Proving the ground-state spin of a ligand-centred triangle of ions of spin 1, 1/2 and 1/2, with an extra electron as the crystal field varies

The cluster has six orbitals and nine electrons, with model parameters in eV:
- ion A: orbitals d₁ and d₂ at ε = −2.4; U = 4, J = 0.8
- ions B and C: orbital d₁ at ε = 0; U = 4
- ligand L: orbitals x and y at ε = 0; no interaction
Each atom has Σ εᵢnᵢ + U Σ nᵢ↑nᵢ↓, plus Kanamori's (U − 5J/2)nᵢnⱼ − 2J Sᵢ·Sⱼ + J(c†ᵢ↑c†ᵢ↓cⱼ↓cⱼ↑ + h.c.) for each pair of its orbitals. The hopping −t Σσ (c†ᵢσ cⱼσ + h.c.) has t = 1 for A(d₁)–L(x); t = −0.5 for B(d₁)–L(x) and C(d₁)–L(x); t = 0.87 for B(d₁)–L(y); t = −0.87 for C(d₁)–L(y).

Let H(λ) be this Hamiltonian with λ eV added to the level of A(d₂). E(S) is the finite model's lowest energy with nine electrons and total spin S. Which spin is lowest at each point of 1.5 ≤ λ ≤ 4?

Lower bounds are rounded down, intervals where the spin is proved are rounded inwards, and those that contain a crossing outwards. Percentages come from the printed intervals.

Values on a grid prove nothing in between, but each E is a minimum of functions linear in λ, and so is concave. It therefore lies above the chord through any two lower bounds, between their points, and below the straight line ⟨H(λ)⟩ of any one trial state, whose slope is that state's occupation of the raised orbitals. The lower bounds below come from verified Cholesky factorizations (the numbers of multiplets are 70 for S = 1/2 and 20 for S = 3/2; 0.07 s in all), and the lines from the lowest state at each point, rounded upwards.

λ | E(1/2) ≥ | line above E(1/2) | E(3/2) ≥ | line above E(3/2)
1.5 | 1.6688 | 0.1689 + 1.0001λ | 1.6066 | 0.1067 + 1.0001λ
2 | 2.1688 | 0.1689 + 1.0001λ | 2.1066 | 0.1067 + 1.0001λ
2.4 | 2.5688 | 0.1689 + 1.0001λ | 2.5066 | 0.1067 + 1.0001λ
2.55 | 2.7188 | 0.1689 + 1.0001λ | 2.6566 | 0.1067 + 1.0001λ
2.62 | 2.7255 | 2.592 + 0.051λ | 2.7266 | 0.1067 + 1.0001λ
4 | 2.7705 | 2.6869 + 0.021λ | 4.1066 | 0.1067 + 1.0001λ

The lines above E(1/2) from λ = 2.62 and 4 meet at λ ≈ 3.1633, at a height of 2.7533. The rival chord, under E(3/2), is at 3.2699 there and clears both ends too, so S = 1/2 on that whole interval. Between λ = 2.55 and 2.62, the chord under E(1/2) minus the line 0.1067 + 1.0001λ above E(3/2) goes from 0.061845 to −0.001462, which gives S = 3/2 from 2.55 up to 2.6183. Between λ = 4 and 2.62, the chord under E(3/2) minus the line 2.6869 + 0.021λ above E(1/2) goes from 1.3357 to −0.01532, which gives S = 1/2 from 4 down to 2.636. The points were chosen one at a time, each near the middle of a long stretch that was still open. Using every interval's chords and the lines from its two ends, they decide this much:

point added | proved | share of the range left open
1.5 and 4 | S = 3/2 on (1.5, 1.61); S = 1/2 on (2.64, 4) | 41%
2 | S = 3/2 on (1.5, 2.08); S = 1/2 on (2.64, 4) | 22%
2.4 | S = 3/2 on (1.5, 2.47); S = 1/2 on (2.64, 4) | 6.8%
2.55 | S = 3/2 on (1.5, 2.614); S = 1/2 on (2.636, 4) | 0.88%
2.62 | S = 3/2 on (1.5, 2.6183); S = 1/2 on (2.619, 4) | 0.028%

The quartet and the doublet cross somewhere in 2.6183 ≤ λ ≤ 2.6190. At λ = 2.62 their lines' slopes are 1.0001 and 0.051, so raising λ favours the doublet.